The mixture A₂B in a three-dimensional trap, with Gaussian forces

Two bosons A of mass 1 and one particle B of mass 4 move in ℝ³, each with p²/2m + ½mx² (ħ = ω = 1). A pair at distance r has V = exp(−r²) for AA and V = −3 exp(−r²) for AB. E is the ground-state energy.

Bounds, including those on the pairs' levels, are rounded outwards (lower ones down, upper ones up). The gap and percentages come from the printed numbers.

The total mass is 2 + 4 = 6. Post's identity makes H − 3/2 a sum of pair terms ½wp² + ½kr² + V, with k = mm′/6 and w = (m + m′)²/(6mm′). Bazley's projection certifies their levels.
pair | number | k | w | √(wk) | first order | level ≥
AA | 1 | 1/6 | 2/3 | 0.3333 | 0.5000 + 0.1925 | 0.6475
AB | 2 | 2/3 | 25/24 | 0.8333 | 1.2500 − 0.8889 | 0.0898
So E ≥ 1.5 + 0.6475 + 2 × 0.0898 = 2.3271.

The internal kinetic energy of A₂ can be reshared, since any normalized mix of pᵢ − P/N, pⱼ − P′/N′ and two species' relative momentum is conjugate to r, with P and P′ their total momenta. A share s from N bosons of total mass M gives like pairs w = 4s/M, and n unlike pairs √w = Σ√(s(N − 1)²/Mn) + √((M + M′)²/6MM′n). A gives 0.068 (was 1/3) to AA and 0.932 (was 2/3) to AB (0.22 s to optimize).
pair | w, rounded down | √(wk) | first order | level ≥
AA | 0.068 × 2 ≥ 0.13600 | 0.15055 | 0.2258 + 0.3808 | 0.4484
AB | [√(0.932 × 1/4) + √(3/8)]² ≥ 1.1991 | 0.89409 | 1.3411 − 0.8375 | 0.2548
Now E ≥ 1.5 + 0.4484 + 2 × 0.2548 = 2.4580.

From above take exp(−½Σar²), with a = 0.11 for AA and 1.2 for AB. A pair has ⟨r²⟩ = (3/2)R and ⟨exp(−r²)⟩ = (1 + R)^(−3/2), where R is its resistance in a network of conductances a. Modes within A have stiffness 2 × 0.11 + 1 × 1.2 = 1.42. Energies are rounded up.
pair | R | (3/4)a(1/m + 1/m′) | (3/4)kR | ⟨V⟩ | all such pairs
AA | 2/1.42 ≈ 1.4085 | 0.1650 | 0.1761 | 0.2676 | 0.6087
AB | (1/2)/1.42 + 1/2.400 ≈ 0.7688 | 1.1250 | 0.3844 | −1.2752 | 0.4684
With the centre of mass, E ≤ 2.5771.

So 2.4580 ≤ E ≤ 2.5771. The gap 0.1191 is 4.2% of the trial state's Σ|⟨V⟩| = 2.82, and resharing closed 52% of Post's. Gaussians of the unrounded widths overshoot the reshared levels by totals of 0.0677 for AA and 0.0484 for AB, leaving 0.0030 for the trial state's extra kinetic energy and rounding. Attraction wins, as E is below the free 4.5.

Changing only AB gives:
V for AB | A's share to AB | Post | reshared | upper
3 exp(−r²) | 0.61 | 5.941 | 5.943 | 6.103
−1.5 exp(−r²) | 0.88 | 3.619 | 3.673 | 3.734
−6 exp(−r²) | 0.969 | −0.863 | −0.544 | −0.328